Delsarte–Yudin and Cohn–Woo three-point bounds for 62 particles on the sphere S⁵ with the Coulomb repulsion 1/r

N = 62 classical particles lie on the unit sphere in ℝ⁶, and r is the chord between two. The energy E sums 1/r over all 1891 pairs, and E₀ is its minimum.

Bounds are rounded outwards (lower ones down, upper ones up). The percentages that pairs and triples leave or close come from the printed bounds, and shares of the slack are rounded so that they add up.

With t = x·y = 1 − r²/2, a pair has f(t) = 1/(2 − 2t)^(1/2). The zonal polynomials of S⁵ are P₁ = t, P₂ = (6t² − 1)/5, P₃ = (8t³ − 3t)/5, P₄ = (80t⁴ − 48t² + 3)/35, P₅ = (24t⁵ − 20t³ + 3t)/7, P₆ = (112t⁶ − 120t⁴ + 30t² − 1)/21, … By the addition theorem, each structure factor S_k = 1 + (1/31) Σ_pairs P_k(t) is a sum of squares. For h = Σ c_k P_k,
E = 1922 c₀ − 31 h(1) + Σ_pairs (f − h) + 31 Σ_(k≥1) c_k S_k,
so E₀ ≥ 1922 c₀ − 31 h(1) if h ≤ f and c₁, c₂, … ≥ 0.

Where should h touch f? The uniform moments are ⟨t^j⟩ = 0, 1/6, 0, 1/16, 0, 1/32, … If S₁ to S_m vanished, a particle's 61 partners would have Σ t^j = 62⟨t^j⟩ − 1 = −1, 28/3, −1, 23/8, −1, 15/16, … up to j = m. Rule m, the Gauss or Radau quadrature for these sums, puts w partners at each root t of a polynomial. As f's derivatives are nonnegative, its Hermite interpolant there is an h ≤ f. Each has c_k ≥ 0, and proves E₀ ≥ 31 Σ w f. The last column is the rule's own 1 + Σ w P_(m+1)(t), which no real configuration can make negative. All entries are calculated from the unrounded t and w.
m | polynomial | t (w) | f(t) | lower bound | S_(m+1)
1 | 61t + 1 | −0.016 (61) | 0.7014 | 1326.3 | −11
2 | (t + 1)(36t − 5) | −1 (8.32), 5/36 (52.68) | 0.5000, 0.7620 | 1373.3 | −11
3 | 33t² + 3t − 5 | −0.437 (28.24), 0.346 (32.76) | 0.5898, 0.8747 | 1404.62 | −3.1
4 | (t + 1)(40t² − 4t − 5) | −1 (1.85), −0.307 (32.52), 0.407 (26.63) | 0.5000, 0.6185, 0.9183 | 1410.24 | −2.2
5 | 56t³ + 24t² − 15t − 3 | −0.702 (8.15), −0.172 (30.48), 0.445 (22.37) | 0.5421, 0.6532, 0.9489 | 1412.267 | 1.1
At m = 6 the rule needs w = −13 at t = −1. Rule 5 has S₇ = 3.4, S₈ = 0.83, S₉ = −0.74, S₁₀ = 1.2, S₁₁ = 1.4. Imposing S_k ≥ 0 up to k = 20 gives 1412.408.

For an explicit h of degree 5, round the nodes to −0.7, −0.7, −0.15, −0.15, 0.45, 0.45 (doubled where h is tangent). Calculated unrounded and shown to 6 decimals, f's divided differences are
order 0: 0.542326, 0.542326, 0.65938, 0.65938, 0.953463, 0.953463
order 1: 0.159508, 0.212826, 0.286687, 0.490137, 0.866784
order 2: 0.096942, 0.134293, 0.339083, 0.627746
order 3: 0.06791, 0.178078, 0.481104
order 4: 0.095798, 0.263501
order 5: 0.145828
h = 0.542326 + 0.159508(t + 0.7) + 0.096942(t + 0.7)² + 0.06791(t + 0.7)²(t + 0.15) + 0.095798(t + 0.7)²(t + 0.15)² + 0.145828(t + 0.7)²(t + 0.15)²(t − 0.45)
= 0.706807 + 0.349758t + 0.256372t² + 0.255194t³ + 0.278084t⁴ + 0.145828t⁵
= 0.766916 + 0.472799 P₁ + 0.352685 P₂ + 0.235448 P₃ + 0.121662 P₄ + 0.042533 P₅.
Here f − h = (t + 0.7)²(t + 0.15)²(t − 0.45)² f⁽⁶⁾(ξ)/720 ≥ 0, h(1) = 1.99204 and E₀ ≥ 1412.25.

Could real particles follow rule 5? Call its shells A, B, C. The polynomials ℓ_a = Σ ℓ_ak P_k that are 1 on shell a and 0 on the others are 0.1487 − 0.4495 P₁ + 1.3722 P₂, 0.4449 − 0.7865 P₁ − 2.5517 P₂, 0.4064 + 1.236 P₁ + 1.1795 P₂. Sums of their products would be uniform averages, so a pair in shell c, at t, would carry 62 Σ ℓ_ak ℓ_bk P_k(t)/n_k − ℓ_a(1)δ_bc − ℓ_b(1)δ_ac triangles with the other sides a and b, where n_k = 1, 6, 20 counts harmonics. The table uses the unrounded t and ℓ, and takes each triangle on one of its sides.
ab on c | Gram determinant | count
AA on A | −1.167 | 0.043
AB on A | −0.183 | 0.193
AC on A | 0.256 | 6.912
BB on A | 0.407 | 15.672
BC on A | 0.388 | 14.613
CC on A | −0.165 | 0.85
BB on B | 0.901 | 13.639
BC on B | 0.77 | 11.649
CC on B | 0.507 | 6.819
CC on C | 0.583 | 11.776
The count is positive, although a negative determinant forbids the triangle, for AA on A, AB on A and CC on A.

For three distinct particles x, y, z let u = x·y, v = x·z, p = y·z − uv and q = (1 − u²)(1 − v²). The zonal polynomials of the azimuths about x become Q₀ = 1, Q₁ = p, Q₂ = (5p² − q)/4, Q₃ = (7p³ − 3pq)/4, Q₄ = (21p⁴ − 14p²q + q²)/8, Q₅ = (33p⁵ − 30p³q + 5pq²)/8, … Averaged over triples, M_k[i, j] = 60⟨u^i v^j Q_k⟩ + ⟨u^(i+j) (1 − u²)^k⟩ is positive semidefinite, by the same addition theorem, and the Gram determinant requires q ≥ p². A semidefinite program adds this up to total degree D, and interval arithmetic verifies its bound.
D | moments | nearest shells t (w) with w > 0.06, uncertified | lower bound | seconds
10 | 66 | −0.75 (5.6), −0.39 (9.8), −0.11 (23.9), 0.45 (21.6) | no gain | 0.6
12 | 101 | −0.75 (5.6), −0.39 (9.8), −0.12 (22.3), −0.05 (1.6), 0.45 (21.6) | 1412.410 | 2.9
14 | 146 | …, −0.56 (2.3), −0.35 (9.5), −0.11 (22.4), 0.33 (1.1), 0.45 (20.7) | 1412.439 | 11
16 | 203 | …, −0.39 (8.7), −0.17 (14.1), −0.05 (10.8), 0.37 (1.8), 0.46 (19.8) | 1412.476 | 36

The best of 1000 numerical descents has, numerically, 24 kinds of site, with t from −0.889 to 0.578. Its verified energy gives 1412.476 ≤ E₀ ≤ 1412.998. Random positions average 1467.55, so the correlation energy (the amount that the upper bound saves) is 54.55. Pairs alone leave 1.1% of the correlation energy. Triples close 0% of that at D = 10, 0.3% at D = 12, 5.3% at D = 14 and 11.5% at D = 16, leaving 0.96%.

At D = 16 the gain over pairs (uncertified) falls to 88% without M₀, 32% without M₁, 20% without M₂, 28% without M₃, 70% without M₄ and 56% without M₅. It stays above 95% without q ≥ p². These tests don't cover the other constraints. S₁ to S₉ are 0, 0.00022, 0, 0.0031, 0, 1.4, 2.8, 0.82, 0.040 in the relaxed optimum (where 0 means under 10⁻⁴) and 2.5×10⁻⁸, 0.00014, 0.0011, 0.012, 0.058, 1.7, 2.3, 0.61, 0.52 in the trial. On the trial, the certificate's slack comes from penalized triangles (22%), M₄ (19%), M₅ (18%), M₃ (17%), M₂ (13%) and smaller terms (11%). No pair's slack can exceed the gap, so interval bounds on it show that a ground state has every r ≥ 0.27.